The scattering parameter of the tail 1/r⁸ + 4/r¹² outside a hard core in the d wave, bounded by its Born series

In the continuum in three dimensions, H = −∇² + g v(r) (ħ = 1, mass ½), with v(r) = 1/r⁸ + 4/r¹² outside a hard core at r = 1, where the wavefunction vanishes. At zero energy and ℓ = 2 the radial function R approaches r² − a/r³. How tightly do N Born terms confine a at g = 500 and g = −37, and what changes with v divided by r²?

Bounds are rounded outwards (lower ones down, upper ones up), as is the limit on the eigenvalues x, but coefficients in formulas go to the nearest. Percentages, except shares of μ, come from the printed numbers.

Expand r³R = Σ(−g)ⁿfₙ from the free solution f₀ = r⁵ − 1. Later orders are bounded and solve −fₙ₊₁″ + 4fₙ₊₁′/r = v fₙ with fₙ₊₁(1) = 0. Then a = 1 + m₀g − m₁g² + m₂g³ − …, with mₙ = fₙ₊₁(∞).

v f₀ = 1/r³ + 4/r⁷ − 1/r⁸ − 4/r¹²
f₁ = 169/825 − 1/(6r) − 2/(25r⁵) + 1/(66r⁶) + 2/(75r¹⁰)
m₀ = 169/825 ≈ 0.2048485
v f₁ = 169/(825r⁸) − 1/(6r⁹) + 676/(825r¹²) − 56/(75r¹³) + 1/(66r¹⁴) − 8/(25r¹⁷) + 24/(275r¹⁸) + 8/(75r²²)
f₂ = 245753/134990625 − 169/(54450r⁶) + 1/(504r⁷) − 338/(61875r¹⁰) + 7/(1650r¹¹) − 1/(13464r¹²) + 2/(1875r¹⁵) − 1/(3850r¹⁶) − 2/(9375r²⁰)
m₁ = 245753/134990625 ≈ 0.001820519
m₂ ≈ 0.00004029030, m₃ ≈ 9.644753×10⁻⁷, m₄ ≈ 2.345641×10⁻⁸, m₅ ≈ 5.726319×10⁻¹⁰, m₆ ≈ 1.399287×10⁻¹¹

These are moments of a positive measure μ on the eigenvalues x of the Birman–Schwinger kernel K = √v (−∇²)⁻¹ √v, and a − 1 = ∫ g dμ/(1 + gx). Here Tr K = 23/550 ≈ 0.041818 and Tr K² = 529759/809943750 ≈ 0.00065407, which exceeds each x², so 0 < x < 1/39. For g > −39, Jensen's inequality for dμ shows that 1 + (169g/825)/(1 + 0.00888715g) is below a for repulsion and above it for attraction. For x dμ it gives a ≤ 1 + 169g/825 − 0.00182052g²/(1 + 0.0221312g). For (1 − 39x)dμ, whose mean is (m₁ − 39m₂)/(m₀ − 39m₁) ≈ 0.00186179, it gives a ≥ 1 + 0.144328g/(1 + 0.00186179g) + 0.0605206g/(1 + g/39). With m₀m₂ − m₁² ≈ 4.9391×10⁻⁶, m₀m₃ − m₁m₂ ≈ 1.2422×10⁻⁷ and m₁m₃ − m₂² ≈ 1.3254×10⁻¹⁰, the two-point Gauss rule sharpens the first formula to 1 + (169g/825 + 0.00333155g²)/(1 + 0.0251507g + 0.0000268342g²). Decimals are shown rounded, while these formulas, the Born sums and the bounds use unrounded ones. The tables use such rules for N moments, fixing nodes at the ends of the range as needed (Radau, Lobatto), and gaps are relative to a − 1 as found by direct integration.

At g = 500 the series diverges, its radius being below m₀/m₁ ≈ 112.5:
N | Born sum | lower | upper | gap
1 | 103.4 | 8.4 | 103.5 | 175%
2 | −351.7 | 19.8 | 70.5 | 93%
3 | 4685 | 40.5 | 65.8 | 47%
4 | −55600 | 47.1 | 61.5 | 27%
5 | 677400 | 49.1 | 57.1 | 15%
6 | −8270000 | 54.39 | 56.8 | 4.4%
7 | 1.010×10⁸ | 54.52 | 55.44 | 1.7%
Direct integration (uncertified) gives 55.26, so the lower bound has 57% of the slack at N = 4.

At g = −37 the sector has no bound state, since 37 < 39:
N | Born sum | lower | upper | gap
1 | −6.579 | −147 | −6.5 | 454%
2 | −9.072 | −55.2 | −10.2 | 146%
3 | −11.11 | −48.5 | −20.3 | 91%
4 | −12.92 | −44.8 | −27.4 | 56%
5 | −14.55 | −40.4 | −29.71 | 35%
6 | −16.02 | −32.5 | −29.900 | 8.4%
7 | −17.34 | −30.16 | −29.91493 | 0.79%
Direct integration (uncertified) gives −29.91552, so the four-term sum misses by 55% and the Gauss rule by 8.1%.

With v divided by r²:
v f₀ = 1/r⁵ + 4/r⁹ − 1/r¹⁰ − 4/r¹⁴
f₁ = 1115/18564 − 1/(24r³) − 1/(21r⁷) + 1/(104r⁸) + 1/(51r¹²)
m₀ = 1115/18564 ≈ 0.06006249
m₁ ≈ 0.0006439254, m₂ ≈ 0.00001065746, m₃ ≈ 1.859620×10⁻⁷
Now Tr K = 155/5304 ≈ 0.029223 and Tr K² ≈ 0.00033911, so 0 < x < 1/54. For g > −54, 1 + 0.0296175g/(1 + 0.00270546g) + 0.0304450g/(1 + g/54) ≤ a ≤ 1 + 1115g/18564 − 0.000643925g²/(1 + 0.0165508g). At g = 500 that is 8.77 ≤ a ≤ 13.68, around the integrated 10.98, a gap of 49% instead of 47%. The Gauss rule 1 + (1115g/18564 + 0.000503317g²)/(1 + 0.0191008g + 0.0000273388g²) gives a ≥ 9.96. Numerically, the largest x is 1/56.51 instead of 1/40.91, and its share of μ 56% instead of 32%.